Ground-state bootstrap of four planar rotors with ferromagnetic coupling

The angles φⱼ have period 2π, and nⱼ = −i ∂/∂φⱼ has no cut-off. H = n₁² + n₂² + n₃² + n₄² + V, with
  V = −6 cos φ₁ − 6 cos φ₂ − 6 cos φ₃ − 6 cos φ₄ − 6 cos(φ₁ − φ₄) − 6 cos(φ₂ − φ₃) − 6 cos(φ₃ − φ₄).
Bound the ground energy E₀ on both sides.

Bounds are rounded outwards (lower ones down, upper ones up). Gaps and growth factors come from the printed numbers.

The ground state is invariant under (φ₁, φ₂, φ₃, φ₄) → (−φ₁, −φ₂, −φ₃, −φ₄) and (φ₁, φ₂, φ₃, φ₄) → (φ₂, φ₁, φ₄, φ₃). For an angle θ, write i[H, θ] = 2κm with [θ, m] = i, and V′ = i[m, V]. The stationarity of m sin tθ is the recursion 2κt⟨m cos tθ m⟩ = ⟨V′ sin tθ⟩ − ½κt³⟨cos tθ⟩. For instance, at t = 1:
  θ = φ₁: κ = 1, m = n₁, V′ = 6 sin φ₁ + 6 sin(φ₁ − φ₄)
    ⟨m cos θ m⟩ = 1.5 − 0.25⟨cos φ₁⟩ + 1.5⟨cos φ₄⟩ − 1.5⟨cos 2φ₁⟩ − 1.5⟨cos(2φ₁ − φ₄)⟩
  θ = φ₁ − φ₄: κ = 2, m = 0.5n₁ − 0.5n₄, V′ = 3 sin φ₁ − 3 sin φ₄ + 6 sin(φ₁ − φ₄) + 3 sin(φ₃ − φ₄)
    ⟨m cos θ m⟩ = 0.75 + 0.375⟨cos φ₁⟩ + 0.375⟨cos φ₄⟩ − 0.25⟨cos(φ₁ − φ₄)⟩ + 0.375⟨cos(φ₁ − φ₃)⟩ − 0.375⟨cos(2φ₁ − φ₄)⟩ − 0.375⟨cos(φ₁ − 2φ₄)⟩ − 0.75⟨cos(2φ₁ − 2φ₄)⟩ − 0.375⟨cos(φ₁ + φ₃ − 2φ₄)⟩
  θ = φ₃: κ = 1, m = n₃, V′ = 6 sin φ₃ − 6 sin(φ₂ − φ₃) + 6 sin(φ₃ − φ₄)
    ⟨m cos θ m⟩ = 1.5 + 1.5⟨cos φ₂⟩ − 0.25⟨cos φ₃⟩ + 1.5⟨cos φ₄⟩ − 1.5⟨cos 2φ₃⟩ − 1.5⟨cos(φ₂ − 2φ₃)⟩ − 1.5⟨cos(2φ₃ − φ₄)⟩

For a real periodic F, H is the local energy ε = (H exp F)/exp F plus a positive form in the operators ∂ⱼ − ∂ⱼF. Take
  F = 1.7 cos φ₁ + 1.7 cos φ₂ + 1.7 cos φ₃ + 1.7 cos φ₄ + 0.6 cos(φ₁ − φ₄) + 0.6 cos(φ₂ − φ₃) + 0.5 cos(φ₃ − φ₄)
  ∂₁F = −1.7 sin φ₁ − 0.6 sin(φ₁ − φ₄)
  ∂₂F = −1.7 sin φ₂ − 0.6 sin(φ₂ − φ₃)
  ∂₃F = −1.7 sin φ₃ + 0.6 sin(φ₂ − φ₃) − 0.5 sin(φ₃ − φ₄)
  ∂₄F = −1.7 sin φ₄ + 0.6 sin(φ₁ − φ₄) + 0.5 sin(φ₃ − φ₄)
  ε = −6.75 − 5.32 cos φ₁ − 5.32 cos φ₂ − 6.17 cos φ₃ − 6.17 cos φ₄ + 1.445 cos 2φ₁ − 4.8 cos(φ₁ − φ₄) − 0.3 cos(φ₁ − φ₃) + 1.445 cos 2φ₂ − 0.3 cos(φ₂ − φ₄) − 4.8 cos(φ₂ − φ₃) + 1.445 cos 2φ₃ − 5 cos(φ₃ − φ₄) + 1.445 cos 2φ₄ + 1.02 cos(2φ₁ − φ₄) + 1.02 cos(φ₁ − 2φ₄) + 1.02 cos(2φ₂ − φ₃) + 1.02 cos(φ₂ − 2φ₃) + 0.85 cos(2φ₃ − φ₄) + 0.85 cos(φ₃ − 2φ₄) + 0.36 cos(2φ₁ − 2φ₄) + 0.3 cos(φ₁ + φ₃ − 2φ₄) + 0.36 cos(2φ₂ − 2φ₃) + 0.3 cos(φ₂ − 2φ₃ + φ₄) + 0.25 cos(2φ₃ − 2φ₄)
A sum of squares proves ε ≥ −32.68, so E₀ ≥ −32.68.

At level L, an operator O combines products of up to L of V's exponentials, and of up to L − 1 with one nⱼ. Every state has ⟨O†O⟩ ≥ 0, and the ground state is stationary and has ⟨O†[H, O]⟩ ≥ 0 too. The least and greatest ⟨H⟩ that they allow bound E₀, by exactly checked semidefinite duals. The gap is from the lower bound to the best trial energy, relative to the zero-point energy, E₀ − min V ≈ 10.2.

L | operators | lower, from ⟨O†O⟩ alone | lower | upper | gap | seconds
1 | 19 | −32.32 | −32.27 | none | 0.046 | 0.2
2 | 147 | −31.8152 | −31.8069 | −30.74 | 1.2×10⁻⁴ | 100

Trial states give E₀ ≤ −31.50 (a product state) and E₀ ≤ −31.8057 (all |nⱼ| ≤ 9). With constraints left out at level 2:

restriction | lower | distance from the best trial energy grows by
only multiples of one term's angle | −31.8079 | ×1.8
no new operator uses φ₃ or φ₄ | −31.8098 | ×3.4
no new operator uses φ₃ − φ₄ | −31.8073 | ×1.3

The constraints bound other means too. The last two columns are uncertified.

mean of | certified at level 2, with ⟨H⟩ ≤ the trial energy | an optimum of ⟨O†O⟩ ≥ 0 at level 1 | product state
cos(φ₁ − φ₄) | [0.84256, 0.84272] | 0.84 | 0.82
cos(φ₃ − φ₄) | [0.85022, 0.85039] | 0.85 | 0.84

The harmonic approximation min V + ½Σω, with min V ≈ −42 and ω ≈ 3.46, 4.36, 6, 7.28, gives −31.45, which is provably too high.